Frustrating spins 3/2 on a 7-site fragment of the square lattice

All 7 sites have spin s = 3/2. H = Σ J Sᵢ·Sⱼ over 8 bonds:
J = 1 on 2–4, 3–4, 4–5, 4–7
J = −1 on 1–2, 6–7
J = x on 1–3, 3–6
As x rises from 0, bound the first point x* at which the ground state's total spin changes.

Bounds are rounded outwards (lower ones down, upper ones up), and the intercepts and slopes of the states' lines are rounded up. Percentages come from the printed bounds.

Write H = A + xB. For x ≤ 0, Lieb–Mattis applies to the sublattices {1,2,3,5,6,7} and {4}, of spins 6×3/2 = 9 and 3/2, so S = 15/2. Let E be the lowest energy with S = 15/2, and F that of the other 10 sectors. Certified diagonalization (0.2 s) gives, at x = 0:
S | multiplets | energy ≥ | slope ⟨B⟩ ≤
7/2 | 400 | −12.469 | 0.340
9/2 | 315 | −13.111 | 1.275
11/2 | 210 | −13.723 | 2.262
13/2 | 119 | −14.308 | 3.295
15/2 | 56 | −14.867 | 4.366
17/2 | 21 | −9.342 | 4.332
19/2 | 6 | −2.894 | 4.383
21/2 | 1 | 4.499 | 4.501
The 3 sectors left out have energy ≥ −11.797.

Split B into solvable pieces, with S(…) summing spins:
  S₃·S(1,6) ≥ −(3/2)×(3 + 1) = −6
So B ≥ −6. By Weyl, F ≥ −14.308 − 6x while E's state at x = 0 gives E ≤ −14.866 + 4.366x, so x* ≥ 0.558/10.366 ≥ 0.0538.

E and F are concave, so they lie above their chords and below their states' lines ⟨A⟩ + x⟨B⟩. The spin holds while one of E's lines is under F's chords, and has changed once one of F's lines is under E's chords. A coarse scan first finds the spin changed at x = 0.5, so start there.
x = 0.5: E ≥ −12.722 with line −14.808 + 4.174x, and F ≥ −14.235 (S = 11/2) with line −12.468 − 3.532x.
  −14.866 + 4.366x minus F's chord is −0.558 at 0 and 1.552 at 0.5, so x* ≥ 0.5×0.558/2.11 ≥ 0.13.
  −12.468 − 3.532x minus E's chord is 2.399 at 0 and −1.512 at 0.5, so x* ≤ 0.5×2.399/3.911 ≤ 0.31.
x = 0.2: E ≥ −13.998 with line −14.861 + 4.317x, and F ≥ −13.755 (S = 13/2) with line −13.776 + 0.107x.
  [0, 0.2] is safe: at worst, at 0.2, −13.997 < −13.755.
  −14.861 + 4.317x minus F's chord is −0.2426 at 0.2 and 1.5325 at 0.5, so x* ≥ 0.2 + 0.3×0.2426/1.7751 ≥ 0.241.
  −13.776 + 0.107x minus E's chord is 0.2434 at 0.2 and −1.0005 at 0.5, so x* ≤ 0.2 + 0.3×0.2434/1.2439 ≤ 0.259.
x = 0.27: E ≥ −13.6967 with line −14.8556 + 4.2928x, and F ≥ −13.7525 (S = 13/2) with line −13.7454 − 0.0259x.
  −14.8556 + 4.2928x minus F's chord is −0.24204 at 0.2 and 0.055956 at 0.27, so x* ≥ 0.2 + 0.07×0.24204/0.297996 ≥ 0.2568.
  −13.7454 − 0.0259x minus E's chord is 0.24742 at 0.2 and −0.055693 at 0.27, so x* ≤ 0.2 + 0.07×0.24742/0.303113 ≤ 0.2572.

So 0.2568 ≤ x* ≤ 0.2572. The width is 0.16% of the lower end, and Weyl's bound reached 21% of that end. To first order in x, S = 13/2 would cross at (−14.308 + 14.867)/(4.366 − 3.295) ≈ 0.522. Classical spins start to cant near 0.250. Further diagonalization finds a ground state with S = 13/2 at x = 0.258; S = 11/2 at x = 0.5; S = 9/2 at x = 1, 1.5, 2, 3, 5 and 10.